Casimir bounds for a Heisenberg magnet on an infinite square tube

Site i has spin sᵢ and spin vector Sᵢ (ħ = 1). H is the sum of h over all shifts of the site numbers by multiples of 4. Enclose the ground-state energy per cell, e₀, for
  (a) h = 3S₁·S₂ + 3S₁·S₄ + 5S₁·S₅ + 3S₂·S₃ + 5S₂·S₆ + 3S₃·S₄ + 5S₃·S₇ + 5S₄·S₈, with all spins 1
  (b) h = S₁·S₂ + S₁·S₄ + S₁·S₅ + S₂·S₃ + S₂·S₆ + S₃·S₄ + S₃·S₇ + S₄·S₈, with all spins 5/2

(a) Giving each term its own lowest eigenvalue, e₀ ≥ −64. Larger blocks can do better, and the addition of angular momenta solves some of them. Translates of a term count as the same term.

If the spins of two groups of sites add up to p ≥ q, the scalar product of their spin vectors is at least −q(p + 1). Allowing stars (a site with some of its neighbours), write h as the sum of the left sides in
  (5/2)S₅·(S₁ + S₆ + S₈ + S₉) ≥ −(5/2)·1·5 = −25/2
  2S₆·(S₂ + S₁₀) ≥ −2·1·3 = −6
  (1/2)S₆·(S₂ + S₅ + S₇ + S₁₀) ≥ −(1/2)·1·5 = −5/2
  (5/2)S₇·(S₃ + S₆ + S₈ + S₁₁) ≥ −25/2
  2S₈·(S₄ + S₁₂) ≥ −6
  (1/2)S₈·(S₄ + S₅ + S₇ + S₁₂) ≥ −5/2
The shared terms add up: (5/2)·2 = 5 for S₁·S₅, S₃·S₇; 5/2 + 1/2 = 3 for S₁·S₂, S₁·S₄, S₃·S₄; 2·2 + (1/2)·2 = 5 for S₂·S₆, S₄·S₈; 1/2 + 5/2 = 3 for S₂·S₃. So e₀ ≥ −42. Allowing bipartite blocks (two groups with every bond between them) gains nothing.

For an upper bound, take the state, repeated every eight sites, with
  S₁ᶻ = S₃ᶻ = S₆ᶻ = S₈ᶻ = −1, S₂ᶻ = S₄ᶻ = S₅ᶻ = S₇ᶻ = 1
A bond between separate factors of the state gives ⟨Sᵢᶻ⟩⟨Sⱼᶻ⟩. Two cells give e₀ ≤ [3·(−1) + 3·(−1) + 5·(−1) + 3·(−1) + 5·(−1) + 3·(−1) + 5·(−1) + 5·(−1) + 3·(−1) + 3·(−1) + 5·(−1) + 3·(−1) + 5·(−1) + 3·(−1) + 5·(−1) + 5·(−1)]/2 = −32.

Hence −42 ≤ e₀ ≤ −32, a gap of 31% of the trial energy's depth below the spectrum's mean (at 0).

(b) Term by term, e₀ ≥ −70.

Allowing stars, write h as the sum of the left sides in
  (1/2)S₅·(S₁ + S₆ + S₈ + S₉) ≥ −(1/2)·(5/2)·11 = −55/4
  (1/2)S₆·(S₂ + S₅ + S₇ + S₁₀) ≥ −55/4
  (1/2)S₇·(S₃ + S₆ + S₈ + S₁₁) ≥ −55/4
  (1/2)S₈·(S₄ + S₅ + S₇ + S₁₂) ≥ −55/4
Here (1/2)·2 = 1 for S₁·S₅, S₂·S₆, S₃·S₇, S₄·S₈; 1/2 + 1/2 = 1 for S₁·S₂, S₁·S₄, S₂·S₃, S₃·S₄. So e₀ ≥ −55. Allowing bipartite blocks gains nothing.

For an upper bound, take the state, repeated every eight sites, with
  S₁ᶻ = S₃ᶻ = S₆ᶻ = S₈ᶻ = −5/2, S₂ᶻ = S₄ᶻ = S₅ᶻ = S₇ᶻ = 5/2
Two cells give e₀ ≤ [(−5/2)·(5/2) + (−5/2)·(5/2) + (−5/2)·(5/2) + (5/2)·(−5/2) + (5/2)·(−5/2) + (−5/2)·(5/2) + (−5/2)·(5/2) + (5/2)·(−5/2) + (5/2)·(−5/2) + (5/2)·(−5/2) + (5/2)·(−5/2) + (−5/2)·(5/2) + (−5/2)·(5/2) + (5/2)·(−5/2) + (5/2)·(−5/2) + (−5/2)·(5/2)]/2 = −50.

Hence −55 ≤ e₀ ≤ −50, a gap of 10% of the trial energy's depth below the spectrum's mean (at 0).